Hydrogen in a spherical cavity: local-energy bounds

In atomic units, H = −½∇² − 1/r acts in the 3D continuum region r < 10, with ψ = 0 at r = 10. Bound E, the second level with ℓ = 1, from both sides. Levels are counted within that sector.

Bounds, including intermediate ones, are rounded outwards (lower ones down, upper ones up). Gaps and shortfalls come from the printed numbers.

Removing the wall at r = 10 lowers every level, to the Coulomb level n = 1 + 2 = 3, so E ≥ −1²/(2·3²) ≥ −0.05556. A share 0.65 of the kinetic energy holds −1/r above its level n = 2, −0.125/0.65. The other 0.35 sees the empty cavity, whose second level exceeds 0.2983, so E ≥ 0.35·0.2983 − 0.125/0.65 ≥ −0.08791. The tangent 1/r ≤ 1/r² + 1/4 turns the empty cavity's Bessel order 3/2 into 1/2. That function's second positive zero exceeds 6.283, so E ≥ 6.283²/200 − 1/4 ≥ −0.05262.

Put r = 10x and write the radial function as r f(x). On 0 < x < 1,
  Hf = [−x f″ − 4f′ − 20f]/(200x).
The boundary condition is f(1) = 0. Any such f with one simple node and a bounded local energy e = Hf/f is the second eigenfunction of H − e, with eigenvalue 0, so E lies between the extremes of e. The node is put at x = 6/13. For e to stay finite, f needs f′(0) = −5f(0) (the cusp), f″(1) = −4f′(1) and f″(6/13) = −(26/3)f′(6/13).

The simplest choice is f = 203472 − 1017360x + 1856556x² − 1601070x³ + 667745x⁴ − 109343x⁵ = (1 − x)(6 − 13x)(33912 − 62172x + 39072x² − 8411x³). Then e = (14847 − 22250x + 8411x²)/(339120 − 621720x + 390720x² − 84110x³), which is least at x = 1 and greatest near x = 0.64, so 72/1715 ≤ E ≤ 0.05116.

Degree 7 allows:
  f = (1 − x)(6 − 13x)(1368 − 2508x + 1484x² − 55x³ − 282x⁴ + 91x⁵) = 8208 − 41040x + 74340x² − 61130x³ + 18645x⁴ + 5189x⁵ − 5395x⁶ + 1183x⁷,
  f′ = −41040 + 148680x − 183390x² + 74580x³ + 25945x⁴ − 32370x⁵ + 8281x⁶,
  f″ = 148680 − 366780x + 223740x² + 103780x³ − 161850x⁴ + 49686x⁵,
  200x·Hf = 77400x − 386460x² + 700540x³ − 580460x⁴ + 187550x⁵ + 25090x⁶ − 23660x⁷,
  e = (1290 − 2356x + 1420x² − 73x³ − 182x⁴)/(27360 − 50160x + 29680x² − 1100x³ − 5640x⁴ + 1820x⁵).
Expand both polynomials in x^j(1 − x)^(5 − j):
j | numerator | denominator | ratio
0 | 1290 | 27360 | 0.04715
1 | 4094 | 86640 | 0.04725
2 | 4896 | 102640 | 0.04770
3 | 2951 | 60580 | 0.04871
4 | 958 | 17360 | 0.05518
5 | 99 | 1960 | 0.05051
The denominators are positive, so f has no other zero and e is a weighted mean of the ratios. Rows 0 and 4, rounded outwards, prove 0.04714 ≤ E ≤ 0.05519. Subdivision sharpens that to 0.04714 ≤ E ≤ 0.05204, with e least at x = 0.

The next level in the sector is Δ ≈ 0.267 higher. Polynomials that share a numerical solution's node, near x = 0.4600, are fitted to flatten e about its energy. Checked exactly, they give:
degree | lower | upper | gap/Δ | seconds
7 | 0.04902 | 0.04939 | 0.0014 | 0.009
9 | 0.0491891 | 0.0491923 | 1.2e-5 | 0.02
11 | 0.049190752 | 0.049190770 | 6.7e-8 | 0.02

At E ≈ 0.04919 the eigenfunction's series begins 1 − 5x + 9.02x² − 7.29x³ + 2.04x⁴ + 0.774x⁵, and f/8208 begins 1 − 5x + 9.06x² − 7.45x³ + 2.27x⁴ + 0.632x⁵. The printed f of degree 7 has ⟨r⟩ ≈ 5.487, against 5.488 for the eigenfunction (both uncertified). Its bounds are 0.018 Δ apart, while its mean energy is only 2.7e-6 Δ above E (from unrounded values). With the node held at 6/13, the fit of degree 11 gives only 0.0469 ≤ E ≤ 0.0506, a gap of 0.014 Δ. The comparison bounds fall short of the best upper bound by 0.39 Δ (free atom), 0.51 Δ (shared kinetic energy) and 0.38 Δ (inverse-square tangent).

Local-energy bounds on the lowest level at four values of ℓ:
ℓ | lower | upper
0 | −0.50000 | −0.49999
1 | −0.11886 | −0.11885
2 | −0.00710 | −0.00709
3 | 0.08824 | 0.08825
So E lies above the lowest levels of ℓ = 0, 1 and 2, and below every level of ℓ = 3.